Random pinning in a harmonic Laves graph: the zero-point energy

Atoms of mass 1 on the infinite Laves graph (the cubic (10,3)-a net) have one displacement x each. A site has 3 neighbours. A bond costs ½K(x_i − x_j)², with K = 1, and each site has a tether x². Independently, with probability 1/2, each tether has its stiffness multiplied by 9.
Bound the quantum ground-state energy per atom, e, with ħ = 1.

Bounds and ranges, including those in percent, are rounded outwards (lower ends down, upper ends up). Gaps and other percentages come from the printed bounds.

Let ξ = 1 or 9 be the factor on a tether's stiffness, so that ξ_k = ⟨ξᵏ⟩ = 5, 41, 365, 3281. With D the force-constant matrix in mass-weighted coordinates, e = ½ tr √D per atom. This is 1.100062 to 1.100063 if every ξ = 1, and 2.289332 to 2.289333 if every ξ = 9. It is jointly concave in the ξ's and, as a trace norm, jointly convex in their square roots. By Jensen's inequality, the uniform crystal with ξ = 5 gives e ≤ 1.799, and that with ξ = 4 = ⟨√ξ⟩² gives e ≥ 1.653. Raising one ξ lowers D^(−1/2), and with it the slope of e in any other, so e is also concave in the probability. Two pure domains thus give e ≥ 1/2 × 1.100062 + 1/2 × 2.289332 ≥ 1.694.

At most μ₀ = 1 mode per atom can have ω > 0. The moments μ_k = tr Dᵏ per atom are sums over closed walks on the atoms. Staying has the weight (3 + 2ξ)/m, and stepping along a bond −K/m. Using one tether j times brings a factor ξ_j:
μ₁ = 3 + 2ξ₁ = 13
μ₂ = 12 + 12ξ₁ + 4ξ₂ = 236
μ₃ = 54 + 72ξ₁ + 36ξ₂ + 8ξ₃ = 4810
μ₄ = 258 + 432ξ₁ + 264ξ₂ + 24ξ₁² + 96ξ₃ + 16ξ₄ = 101378

Now 2e sums ω over the modes, and μ_k sums ω²ᵏ. By Hölder's inequality, e ≤ ½√(μ₀μ₁) ≤ 1.8028 and e ≥ ½√(μ₁³/μ₂) ≥ 1.5255. Polynomials that are nonnegative for ω ≥ 0 and have no odd power beyond ω, summed over the modes, do better:
(ω − 2)²(ω − 5)²(ω² + 14ω + 59) = ω⁶ − 68ω⁴ + 2211ω² − 6860ω + 5900 ≥ 0, so 13720e ≤ 5900μ₀ + 2211μ₁ − 68μ₂ + μ₃, or e ≤ 1.7060.
ω(ω − 3)²(ω − 5)²(79ω³ + 1264ω² + 7201ω + 15360) = 79ω⁸ − 5597ω⁶ + 145549ω⁴ − 2066175ω² + 3456000ω ≥ 0, so 6912000e ≥ 2066175μ₁ − 145549μ₂ + 5597μ₃ − 79μ₄, or e ≥ 1.6526.

Such polynomials with n double roots need the moments up to μ_2n, and the best roots are Gauss nodes. The moments are exact, from an expansion in the fluctuations of ξ with the listed number of terms.
n | μ_2n/μ_(2n−1) | terms | e ≥ | e ≤ | gap/upper bound | seconds from n − 1 to n
2 | 21.1 | 17 | 1.6839 | 1.6993 | 0.91% | 0.002
3 | 21.4 | 53 | 1.6934 | 1.6976 | 0.25% | 0.002
4 | 21.6 | 158 | 1.69665 | 1.69707 | 0.025% | 0.003
5 | 21.7 | 451 | 1.696920 | 1.697045 | 0.0074% | 0.004
6 | 21.8 | 1262 | 1.697022 | 1.697036 | 0.00082% | 0.007
7 | 21.9 | 3505 | 1.697030 | 1.697035 | 0.00029% | 0.02
In all, 1.697030 ≤ e ≤ 1.697035.

The random mixture lies 0.137% to 0.138% above two pure domains. At other probabilities, with n = 13:
probability | μ₁ | μ₂ | e ≥ | e ≤ | excess over domains
0.1 | 6.6 | 69.6 | 1.219853 | 1.219854 | 0.070% to 0.071%
0.25 | 9 | 132 | 1.399161 | 1.399162 | 0.127% to 0.128%
0.75 | 17 | 340 | 1.993740 | 1.993741 | 0.086% to 0.087%
0.9 | 19.4 | 402.4 | 2.171226 | 2.171227 | 0.037% to 0.038%